Bounds from closed walks for the Falicov–Kimball model on a chain with four-rings, hexagons and six sites per cell at n = 1

Spin-½ electrons move on an infinite one-dimensional lattice with sites A, B, C, D, E and F in each cell. Each cell's bonds, with the far end's cell offset in brackets, are of four types:
  α: A–C, A–F, C–E, E–F, with t↑ = 1
  β: B–D, with t↑ = 1
  γ: C–D, D–F, B–A(1), B–E(1), with t↑ = 1
  δ: D–B(1), with t↑ = 1.5
Coordination numbers are 3 for A, C, E and F, and 4 for B and D.

  H = −Σ_bonds t↑ T↑_ij + Σ_sites U d_i,

with T↑_ij = c†_i↑ c_j↑ + h.c., n_i = n_i↑ + n_i↓ and d_i = n_i↑ n_i↓. Here U = 2. There is n = 1 electron per site, with any magnetization, and e is the ground-state energy per site. What do closed walks prove about e and ⟨d⟩?

Bounds are rounded outwards (lower ones down, upper ones up). Gaps come from the printed bounds.

The Langer–Mattis bound. The lattice is bipartite, with A, D and E on one side and B, C and F on the other, so averaging over particle–hole conjugation makes every ⟨n_iσ⟩ = ½. Then b_iσ = (2n_i,−σ − 1)c_iσ has {b, b†} = 1 and ⟨{c, b†}⟩ = 0, so c and b obey Pauli's principle as two orbitals would. Since d = (c†b + b†c)/4 + n_σ/2, H is quadratic in them apart from U/4 per site, and a level ε of the spin-up hopping matrix gives the block [[ε, 0.5], [0.5, 0]] for spin up, which takes all of U. Filling the negative levels gives
  e ≥ 0.5 − avg √(0.25ε² + 0.25),
where avg is the mean over that matrix's spectrum. Freezing the down spins on either sublattice, with equal probability, puts the up spins in a staggered potential ±1, so
  e ≤ 0.5 − avg √(0.25ε² + 0.25). The two expressions agree, so this is the exact energy.

At wave number k the levels solve ε⁶ − (11.25 + 3 cos k)ε⁴ + (17 + 4 cos k − 12 cos 2k)ε² = 0. Let w count the walks of j steps to each site, weighted by the product of their t. Then Σw², averaged over the start, is M_2j = avg ε^2j.
  From A (and likewise C, E and F), by j:
    1: 1 on B(−1), C, F. Σw² = 3.
    2: 3 on A, E; 2 on D; 1.5 on D(−2); 1 on D(−1). Σw² = 25.25.
    3: 9.25 on B(−1); 8 on C, F; 3.5 on B; 3 on B(1); 1.5 on B(−2), C(−2), F(−2); 1 on C(−1), F(−1). Σw² = 243.5625.
    4: 25.25 on A, E; 24 on D; 18.375 on D(−2); 16.5 on D(−1); 3.5 on A(−1), E(−1), A(1), E(1); 3 on A(−2), E(−2), D(1), A(2), E(2); 2.25 on D(−3). Σw² ≈ 2560.1.
    5: 94.5625 on B(−1); 74.5 on C, F; 55.75 on B; 45 on B(1); 28.75 on B(−2); 24.375 on C(−2), F(−2); 23.5 on C(−1), F(−1); 10 on C(1), F(1); 8.25 on B(−3); 6 on C(2), F(2); 4.5 on B(2); 2.25 on C(−3), F(−3). Σw² ≈ 28665.
  From B (and likewise D), by j:
    1: 1.5 on D(−1); 1 on D, A(1), E(1). Σw² = 5.25.
    2: 5.25 on B; 2 on C(1), F(1); 1.5 on B(−1), C(−1), F(−1), B(1); 1 on C, F. Σw² = 46.5625.
    3: 12.375 on D(−1); 9.5 on D; 9.25 on A(1), E(1); 5.5 on D(1); 3.5 on A, E; 3 on A(−1), E(−1); 2.25 on D(−2); 1.5 on A(2), E(2). Σw² ≈ 496.83.
    4: 46.5625 on B; 24 on C(1), F(1); 22.75 on B(−1), B(1); 18.375 on C(−1), F(−1); 16.5 on C, F; 8.25 on B(−2), B(2); 3 on C(2), F(2); 2.25 on C(−2), F(−2). Σw² ≈ 5739.2.
Carried on to j = 6, this gives M_2 = (4 × 3 + 2 × 5.25)/6 = 3.75, M_4 = (4 × 25.25 + 2 × 46.5625)/6 = 1553/48, M_6 ≈ 327.98, M_8 ≈ 3619.8, M_10 ≈ 42143 and M_12 ≈ 508540. Numbers marked ≈ are rounded from exact fractions, which the later steps use.

In x = ε², the square root has negative even derivatives and positive odd ones. So Gauss's quadrature overestimates its mean, and Radau's, with an extra node at x = 0, underestimates it.
  One Gauss node, at M_2: e ≥ 0.5 − √(0.25 × 3.75 + 0.25) ≥ −0.5898.
  One Radau node, at M_4/M_2 = 1553/180 with weight M_2²/M_4 = 675/1553: 0.5 − (878/1553) × 0.5 − (675/1553)√(0.25 × 1553/180 + 0.25) gives e ≤ −0.4569.
More nodes are zeros of the orthogonal polynomials P_(j+1) = εP_j − a_j P_(j−1), with a_j = 3.75, 439/90, 52747/19755, ≈4.8778, ≈2.8440, ≈3.7515. An equation with ≈ has rounded coefficients, and the nodes solve the exact one. Each sum is of weight × square root, and its bound is certified from unrounded values.
  Gauss, to M_6: 5268x² − 59517x + 52747 = 0 at 0.96944 and 10.32840; 0.70290 × 0.70168 + 0.29710 × 1.68288 ≈ 0.99319, so e ≥ −0.4932.
  Radau, to M_8: x² − 16.176x + 52.098 ≈ 0 at 4.43879 and 11.73687; 0.45670 × 0.50000 + 0.35991 × 1.16606 + 0.18339 × 1.78444 ≈ 0.97528, so e ≤ −0.4752.
  Gauss, to M_10: x³ − 19.02x² + 84.228x − 28.476 ≈ 0 at 0.36808, 6.22623 and 12.42532; 0.56311 × 0.58482 + 0.30421 × 1.34408 + 0.13268 × 1.83203 ≈ 0.98127, so e ≥ −0.4813.
  Radau, to M_12: x³ − 22.771x² + 144.91x − 223.92 ≈ 0 at 2.28078, 7.64016 and 12.85024; 0.39862 × 0.50000 + 0.25699 × 0.90565 + 0.24215 × 1.46971 + 0.10224 × 1.86080 ≈ 0.97819, so e ≤ −0.4781.
Walks of 16 steps give −0.47923 ≤ e ≤ −0.47858, and of 24 steps give −0.47875 ≤ e ≤ −0.47871, and of 32 steps give −0.47872 ≤ e ≤ −0.47871, in <0.1 s.

Anderson's bound instead spreads one cell of H − μN over equivalent terms of an operator h on the sites A0 B0 C0 D0 F0 B1, numbered from 1, and takes its lowest level over all particle numbers. Sites are named by position, so B1 is site B of cell 1. The best weights, at μ = 1, round to
  h = −4(T↑_13 + T↑_15)/2 − T↑_24 − 4(T↑_34 + T↑_45)/2 − 1.5 T↑_46 + 8 d_1 + 4 d_4 − 4 n_1 − 2 n_4.
With 0, 1, 2, … electrons the lowest levels are about 0.00, −6.09, −9.504, −9.504, −9.504, −9.504, −9.504, −9.504, −9.504, −9.504, −9.504, −6.09, 0.00. The proved minimum gives e ≥ [−9.50385 + 1 × 6]/6 ≥ −0.58398.
Below, U varies, and the best bounds' gap is relative to |upper bound|.
U | Langer–Mattis | cluster | upper bound | gap
0.5 | −0.64820 | −0.79348 | −0.64692 | 0.20%
1 | −0.58200 | −0.70731 | −0.58185 | 0.026%
2 | −0.47872 | −0.58398 | −0.47871 | last digit
4 | −0.34360 | −0.42450 | −0.34359 | last digit
8 | −0.20990 | −0.26016 | −0.20989 | last digit
The cluster is better in no row.

Thus, at U = 2, −0.47872 ≤ e ≤ −0.47871. The lower bound comes from walks of 32 steps, by a separate certificate that is not shown. Since e is concave in U with slope ⟨d⟩, the chord to U = 4 gives ⟨d⟩ ≥ (−0.34360 + 0.47871)/2 ≥ 0.067, and that to U = 1 gives ⟨d⟩ ≤ (−0.47871 + 0.58200)/1 ≤ 0.104. Uncertified, the exact formula's slope is 0.088, and a mean-field state with about the energy of the upper bound has 0.088.